The saturation field of the spin-1 Ising–Heisenberg two-leg ladder with biquadratic exchange

Each cell n ∈ ℤ has spins aₙ and bₙ of length 1 (ħ = 1), and

H = H₀ − h Sᶻ_total, with H₀ = Σₙ [aₙ·aₙ₊₁ + bₙ·bₙ₊₁ − 1.5 aᶻₙbᶻₙ + 0.2 [(aₙ·aₙ₊₁)² + (bₙ·bₙ₊₁)²]].

Bracket h_sat, the least h at which the polarized state is a ground state.

Bounds and percentage ranges are rounded outwards (lower ends down, upper ends up). Excesses come from the printed numbers.

The polarized state has ⟨H₀⟩ = 2 × 1 − 1.5 × 1 + 2 × 0.2 × 1 = 0.9 per cell. A magnon (one spin lowered by a step) of momentum k costs an eigenvalue of h + T, where the Hermitian matrix T has

T_aa = −0.5 + 2 cos k, T_bb = −0.5 + 2 cos k, T_ab = 0.

With u = cos k, det(h + T) = (h + 2u − 0.5)². This is (h + 1.5)² at k = 0 and (h − 2.5)² at k = π. Over all k, the largest root in h occurs at k = π. Below it a magnon lowers the energy, so h_sat ≥ h₁ = 2.5, where det(h + T) = 4(u + 1)².

N magnons that change H₀ by E prove h_sat ≥ −E/N. A site named twice is lowered twice. On Bloch sums of the magnon pairs a₁b₁, a₁b₂, b₁a₂ and b₁a₃ with momentum 0, H₀ changes by [[−2.5, 2, 2, 0], [2, −1, 0, 0], [2, 0, −1, 2], [0, 0, 2, −1]], with lowest level at most −4.9092, so h_sat ≥ 2.4546, not yet above h₁. Each row below limits the span from the first magnon to the last, in sites ordered a₁, b₁, a₂, …, which cramps the larger N.

N | greatest span | states | momentum | mean span | h_sat ≥ | above h₁?
2 | 48 | 98 | 0 | 2.9 | 2.6360 | yes
3 | 24 | 648 | π | 12.3 | 2.5696 | yes
4 | 12 | 860 | 0 | 8.2 | 2.4718 | no
5 | 8 | 756 | π | 5.9 | 2.0253 | no
6 | 6 | 432 | 0 | 5.1 | 1.8704 | no

The two magnons favour a₁b₁ (35%), a₁b₂ (17%) and b₁a₂ (17%), with the rest spread over other configurations.

From above, H is the sum of the translates of

K = a₁·a₂ + b₁·b₂ − (3/4) (aᶻ₁bᶻ₁ + aᶻ₂bᶻ₂) + (1/5) [(a₁·a₂)² + (b₁·b₂)²] − h[(1/2) (aᶻ₁ + aᶻ₂ + bᶻ₁ + bᶻ₂)],

whose polarized state lies below all its states with 1, 2, 3 and 4 magnons beyond h ≈ 2.500, 2.910, 2.034 and 2.051 respectively (no larger number needs more than the highest of these), so h_sat ≤ 2.910. Longer runs of sites, and added terms that cancel between translates, give these upper bounds:

best cluster tried of each length | equal shares | best terms added | excess over 2.6360 | time
a₁…b₂ | 2.910 | 2.910 | 10% | 0.09 s
a₁…a₃ | 2.993 | 2.820 | 7.0% | 0.3 s
b₁…a₄ | 3.059 | 2.795 | 6.0% | 1 s

So 2.6360 ≤ h_sat ≤ 2.795, which exceeds h₁ by 5.4 to 11.8%. The lower bound comes from the row with N = 2 and greatest span 48, and the upper from the row b₁…a₄, by separate certificates that are not printed.

With coupling g on (aₙ·aₙ₊₁)² + (bₙ·bₙ₊₁)², and 2, 3 and 4 magnons kept within spans of only 32, 16 and 10 sites, which can understate or hide their binding:

g | h₁ | reached at | from 2 to 4 magnons | best upper bound on b₁…a₄
each of 0.1, 0.3, 0.4, 0.6 and 0.8 | 2.5 | k = π | 2.6359 (N = 2) | 2.7948